A massless particle in a sum of two powers: local-energy bounds for a nonlocal operator

In the continuum in three dimensions (ħ = c = 1), H = |p| + V(r), where |p| = √(−∇²) and V = r² + 0.2√r. Bound the lowest level E for ℓ = 0, ℓ = 1 and ℓ = 3. Gaps are relative to the kinetic energy.

Bounds are rounded outwards (lower ones down, upper ones up). Gaps come from the printed numbers.

Dividing out r^ℓ turns each sector into the radial problem in D = 3 + 2ℓ dimensions. The kernel of |p| is negative off the diagonal, so Barta's inequality survives: E ≥ inf L, with L = V + (|p|ψ)/ψ, for any positive ψ. Take ψ = z^h Q(z), with z = a²/(a² + r²), h = (D + 1)/2 and a polynomial Q. Since z^h is the Poisson kernel, |p| acts on it by a derivative in a, and further derivatives give |p|z^(h+j) = z^h Tⱼ(z)/a, with T₀ = 2hz − 1 and Tⱼ₊₁ = Tⱼ + [Tⱼ/2 − (1 − z)(hTⱼ + zTⱼ′)]/(h + j). For each number of terms, a is chosen anew and linear programs choose Q, which is rounded to integers, and interval arithmetic proves each infimum. The tables show L at a few radii, the Ritz upper bound from the same functions, and the gap between the two bounds.

For ℓ = 0, D = 3, and the recursion starts with T₀ = −1 + 4z, T₁ = −1/4 − 2z + 6z², T₂ = −1/8 − z/2 − 3z² + 8z³ and T₃ = −5/64 − z/4 − 3z²/4 − 4z³ + 10z⁴.
- a = 1.2 and Q = 1 give L = V + (−5 + 20z)/6 ≥ 2.29, tightest at r ≈ 0.83. This ψ has ⟨|p|⟩ = 5/4 and ⟨V⟩ ≈ 1.6336.
- a = 1.5 and Q = 1 + 3185z give L = V + (−1063 − 8488z + 25480z²)/(2Q) ≥ 2.38, tightest at r ≈ 0.88.
- a = 2 and Q = 7 − 33z + 46z² give L = V + (−9 + 142z − 672z² + 736z³)/(4Q) ≥ 2.462, tightest at r = 0.
- a = 2 and Q = 8 − 43z + 61z² + 26z³ give L = V + (−221 + 2592z − 14736z² + 12288z³ + 8320z⁴)/(64Q) ≥ 2.475, tightest at r ≈ 0 and 1.1.
- a = 1.5 and Q = 27 − 272z + 980z² − 643z³ − 172z⁴ + 212z⁵ give L ≥ 2.5032, tightest at r ≈ 0.66 and 1.3.
terms | L(0.15) | L(0.5) | L(1) | L(2) | L(5) | lower | upper | gap | lower bound's time
1 | 2.55 | 2.40 | 2.33 | 4.33 | 24.80 | 2.29 | 2.884 | 37% | 3 ms
2 | 2.56 | 2.47 | 2.40 | 3.93 | 22.44 | 2.38 | 2.530 | 9.4% | 70 ms
3 | 2.533 | 2.533 | 2.479 | 2.533 | 25.43 | 2.462 | 2.5203 | 3.7% | 0.1 s
4 | 2.546 | 2.537 | 2.477 | 2.555 | 24.93 | 2.475 | 2.5132 | 2.4% | 0.1 s
6 | 2.5604 | 2.5104 | 2.5070 | 2.5399 | 23.86 | 2.5032 | 2.51227 | 0.57% | 0.2 s
With up to eight terms Ritz reaches 2.51223, which leaves a gap of 0.57% of the kinetic energy, itself about 1.59.

For ℓ = 1, D = 5, and the recursion starts with T₀ = −1 + 6z, T₁ = −1/6 − 2z + 8z², T₂ = −1/16 − 3z/8 − 3z² + 10z³ and T₃ = −1/32 − 3z/20 − 3z²/5 − 4z³ + 12z⁴.
- a = 1.2 and Q = 1 give L = V + (−5 + 30z)/6 ≥ 3.3, tightest at r ≈ 1.1. This ψ has ⟨|p|⟩ = 25/12 and ⟨V⟩ ≈ 1.6433.
- a = 1.5 and Q = 1 + 3614z give L = V + (−3620 − 43332z + 173472z²)/(9Q) ≥ 3.38, tightest at r ≈ 1.1.
- a = 2 and Q = 1 − 6z + 10z² give L = V + (−5 + 114z − 624z² + 800z³)/(16Q) ≥ 3.516, tightest at r ≈ 1.1.
- a = 2 and Q = 10 − 54z + 86z² − 17z³ give L = V + (−935 + 22128z − 108768z² + 148480z³ − 32640z⁴)/(320Q) ≥ 3.53, tightest at r ≈ 1.1.
- a = 1.5 and Q = 155 − 1625z + 6126z² − 8153z³ + 4709z⁴ − 987z⁵ give L ≥ 3.5525, tightest at r ≈ 0, 0.73 and 1.3.
terms | L(0.2) | L(0.6) | L(1.2) | L(2.5) | L(6) | lower | upper | gap | lower bound's time
1 | 4.16 | 3.68 | 3.33 | 6.67 | 35.85 | 3.3 | 3.727 | 19% | 3 ms
2 | 3.92 | 3.65 | 3.40 | 6.23 | 33.59 | 3.38 | 3.575 | 8.6% | 70 ms
3 | 3.634 | 3.584 | 3.523 | 3.812 | 36.61 | 3.516 | 3.5636 | 2.1% | 0.1 s
4 | 3.608 | 3.582 | 3.533 | 4.109 | 36.68 | 3.53 | 3.5599 | 1.3% | 0.2 s
6 | 3.6094 | 3.5557 | 3.5533 | 3.690 | 36.48 | 3.5525 | 3.55779 | 0.23% | 0.2 s
With up to eight terms Ritz reaches 3.55764, which leaves a gap of 0.23% of the kinetic energy, itself about 2.27.

For ℓ = 3, D = 9, and the recursion starts with T₀ = −1 + 10z, T₁ = −1/10 − 2z + 12z², T₂ = −1/40 − z/4 − 3z² + 14z³ and T₃ = −1/112 − z/14 − 3z²/7 − 4z³ + 16z⁴.
- a = 1.5 and Q = 1 give L = V + (−2 + 20z)/3 ≥ 5.05, tightest at r ≈ 1.2. This ψ has ⟨|p|⟩ = 3 and ⟨V⟩ ≈ 2.4850.
- a = 2 and Q = 1 − 7z + 13z² give L = V + (−5 + 166z − 984z² + 1456z³)/(16Q) ≥ 5.189, tightest at r ≈ 1.4.
- a = 2 and Q = 24 − 144z + 265z² − 111z³ give L = V + (−8531 + 263020z − 1386240z² + 2326240z³ − 994560z⁴)/(1120Q) ≥ 5.247, tightest at r ≈ 1.3.
- a = 2 and Q = 1 + 13173z − 86998z² + 202550z³ − 179322z⁴ + 55877z⁵ give L ≥ 5.2653, tightest at r ≈ 0, 1.2 and 2.0.
- With two terms the search removed under 15% of the error, so no bound is listed.
terms | L(0.25) | L(0.8) | L(1.5) | L(3) | L(8) | lower | upper | gap | lower bound's time
1 | 5.98 | 5.34 | 5.16 | 10.01 | 64.13 | 5.05 | 5.485 | 13% | 3 ms
3 | 5.698 | 5.407 | 5.201 | 5.553 | 64.73 | 5.189 | 5.2771 | 2.6% | 0.1 s
4 | 5.339 | 5.304 | 5.260 | 9.350 | 64.71 | 5.247 | 5.2768 | 0.88% | 0.2 s
6 | 5.3313 | 5.2733 | 5.2692 | 9.649 | 64.22 | 5.2653 | 5.27289 | 0.22% | 0.3 s
With up to eight terms Ritz reaches 5.27275, which leaves a gap of 0.22% of the kinetic energy, itself about 3.40.

The step from ℓ = 0 to ℓ = 1 is between 1.040 and 1.055.